Low levels of a sum of two powers in six dimensions, bounded by tangent power laws

In the continuum in six dimensions, H = −∇² + V(r) (ħ = 1, mass ½), with V(r) = r − 0.2/√r. A level (n,ℓ) has n radial nodes and angular momentum ℓ. Bound (0,0), (0,1), (1,0), (0,2), (1,1), (2,0), (0,4), (2,1) and (3,0), with errors relative to each level's kinetic energy.

Bounds are rounded outwards (lower ones down, upper ones up). Errors and gaps come from the printed numbers.

Here V′ = 0.1/r^(3/2) + 1 is positive, and V″ = −0.15/r^(5/2). If V is a convex function of h(r), each tangent c + a h lies below V and bounds every level from below, by min–max. Concavity gives upper bounds. Any contact radius t is valid. The tables round the best t, and give the tangent's a and c, the level in the potential a h, and the bound that results. Errors are measured from the middle of the node count's intervals, in the last table.

For h = −1/r, rV″ + 2V′ = 0.05/r^(3/2) + 2 is positive, so V is convex in h. Then a = 0.1√t + t² and c = 2t − 0.1/√t. The Coulomb levels give E ≥ c − 0.25a²/N², with N = n + ℓ + 2.5. This is best where t³V′ = 0.1t^(3/2) + t³ equals 2N².
level | N | t | a | c | level of a h | lower | error
(0,0) | 2.5 | 2.3 | 5.4417 | 4.5341 | −1.1845 | 3.34 | 27%
(0,1) | 3.5 | 2.9 | 8.580 | 5.741 | −1.502 | 4.23 | 20%
(1,0) | 3.5 | 2.9 | 8.580 | 5.741 | −1.502 | 4.23 | 52%
(0,2) | 4.5 | 3.4 | 11.744 | 6.746 | −1.703 | 5.04 | 15%
(1,1) | 4.5 | 3.4 | 11.744 | 6.746 | −1.703 | 5.04 | 42%
(2,0) | 4.5 | 3.4 | 11.744 | 6.746 | −1.703 | 5.04 | 63%
(0,4) | 6.5 | 4.4 | 19.57 | 8.752 | −2.266 | 6.48 | 11%
(2,1) | 5.5 | 3.9 | 15.407 | 7.749 | −1.962 | 5.78 | 54%
(3,0) | 5.5 | 3.9 | 15.407 | 7.749 | −1.962 | 5.78 | 71%

For h = r², rV″ − V′ = −0.25/r^(3/2) − 1 is negative, so V is concave in h. Then a = 0.05/t^(5/2) + 0.5/t and c = 0.5t − 0.25/√t. The oscillator gives E ≤ c + M√a, with M = 4n + 2ℓ + 6. This is best where t³V′ = 0.1t^(3/2) + t³ equals 0.5M².
level | M | t | a | c | level of a h | upper | error
(0,0) | 6 | 2.6 | 0.1969 | 1.145 | 2.662 | 3.81 | 9.6%
(0,1) | 8 | 3.2 | 0.15898 | 1.46025 | 3.18978 | 4.66 | 7.6%
(1,0) | 10 | 3.7 | 0.13703 | 1.720 | 3.702 | 5.43 | 16%
(0,2) | 10 | 3.7 | 0.13703 | 1.720 | 3.702 | 5.43 | 5.9%
(1,1) | 12 | 4.1 | 0.12342 | 1.927 | 4.216 | 6.15 | 14%
(2,0) | 14 | 4.6 | 0.1098 | 2.183 | 4.639 | 6.83 | 18%
(0,4) | 14 | 4.6 | 0.109797 | 2.1834 | 4.6390 | 6.823 | 3.9%
(2,1) | 16 | 5 | 0.100894 | 2.3882 | 5.0822 | 7.48 | 16%
(3,0) | 18 | 5.4 | 0.09333 | 2.592 | 5.499 | 8.10 | 19%

For h = −1/√r, rV″ + 3V′/2 = 1.5 is positive, so V is convex in h. Then a = 0.2 + 2t^(3/2) and c = 3t. By scaling, E ≥ c + ε a^(4/3), where ε is a node-count bound for −∇² − 1/√r.
level | ε | t | a | c | level of a h | lower | error
(0,0) | −0.24888 | 2.4 | 7.636 | 7.200 | −3.742 | 3.45 | 18%
(0,1) | −0.2006 | 2.9 | 10.077 | 8.700 | −4.366 | 4.33 | 13%
(1,0) | −0.19159 | 3.1 | 11.116 | 9.300 | −4.753 | 4.54 | 34%
(0,2) | −0.17047 | 3.5 | 13.296 | 10.500 | −5.370 | 5.13 | 10%
(1,1) | −0.16458 | 3.6 | 13.861 | 10.800 | −5.480 | 5.32 | 28%
(2,0) | −0.15854 | 3.7 | 14.434 | 11.100 | −5.572 | 5.52 | 42%
(0,4) | −0.1341 | 4.4 | 18.66 | 13.200 | −6.637 | 6.56 | 7.6%
(2,1) | −0.1411 | 4.2 | 17.415 | 12.600 | −6.369 | 6.23 | 36%
(3,0) | −0.13672 | 4.3 | 18.033 | 12.900 | −6.465 | 6.43 | 46%

For h = r, V″ = −0.15/r^(5/2) is negative, so V is concave in h. Then a = 0.1/t^(3/2) + 1 and c = −0.3/√t. By scaling, E ≤ c + ε a^(2/3), where ε is a node-count bound for −∇² + r.
level | ε | t | a | c | level of a h | upper | error
(0,0) | 3.8176 | 2.5 | 1.02530 | −0.18974 | 3.88172 | 3.6920 | 0.41%
(0,1) | 4.6582 | 3.1 | 1.01832 | −0.17039 | 4.71492 | 4.5446 | 0.22%
(1,0) | 5.263 | 3.5 | 1.015272 | −0.16036 | 5.31645 | 5.1561 | 0.55%
(0,2) | 5.4291 | 3.6 | 1.01464 | −0.15811 | 5.48196 | 5.3239 | 0.14%
(1,1) | 5.9858 | 4 | 1.01250 | −0.15000 | 6.03558 | 5.8856 | 0.35%
(2,0) | 6.5416 | 4.3 | 1.0112 | −0.1447 | 6.5904 | 6.446 | 0.53%
(0,4) | 6.8285 | 4.5 | 1.010476 | −0.14142 | 6.87611 | 6.7347 | 0.069%
(2,1) | 7.1899 | 4.8 | 1.00951 | −0.13693 | 7.23541 | 7.0985 | 0.37%
(3,0) | 7.7098 | 5.1 | 1.008682 | −0.1328 | 7.7544 | 7.622 | 0.48%

A validated node count gives the true levels. They are shown with the gap between the best bounds above, the uncertified kinetic energy and mean radius, and the local power 1 + rV″/V′ there:
level | E between | envelope gap | ⟨T⟩ | ⟨r⟩ | power
(0,0) | 3.68667 and 3.68668 | 19% | 1.29 | 2.52 | 0.96
(0,1) | 4.54109 and 4.54110 | 14% | 1.57 | 3.09 | 0.97
(1,0) | 5.14644 and 5.14645 | 35% | 1.77 | 3.49 | 0.98
(0,2) | 5.32129 and 5.32130 | 11% | 1.83 | 3.60 | 0.98
(1,1) | 5.87847 and 5.87848 | 28% | 2.01 | 3.97 | 0.98
(2,0) | 6.4343 and 6.4344 | 42% | 2.20 | 4.34 | 0.98
(0,4) | 6.73312 and 6.73313 | 7.6% | 2.29 | 4.54 | 0.98
(2,1) | 7.08960 and 7.08961 | 36% | 2.41 | 4.78 | 0.99
(3,0) | 7.6094 and 7.6095 | 46% | 2.59 | 5.12 | 0.99

Of the eight steps between these levels in order of energy, the envelopes prove (0,0) < (0,1) and (2,0) < (0,4).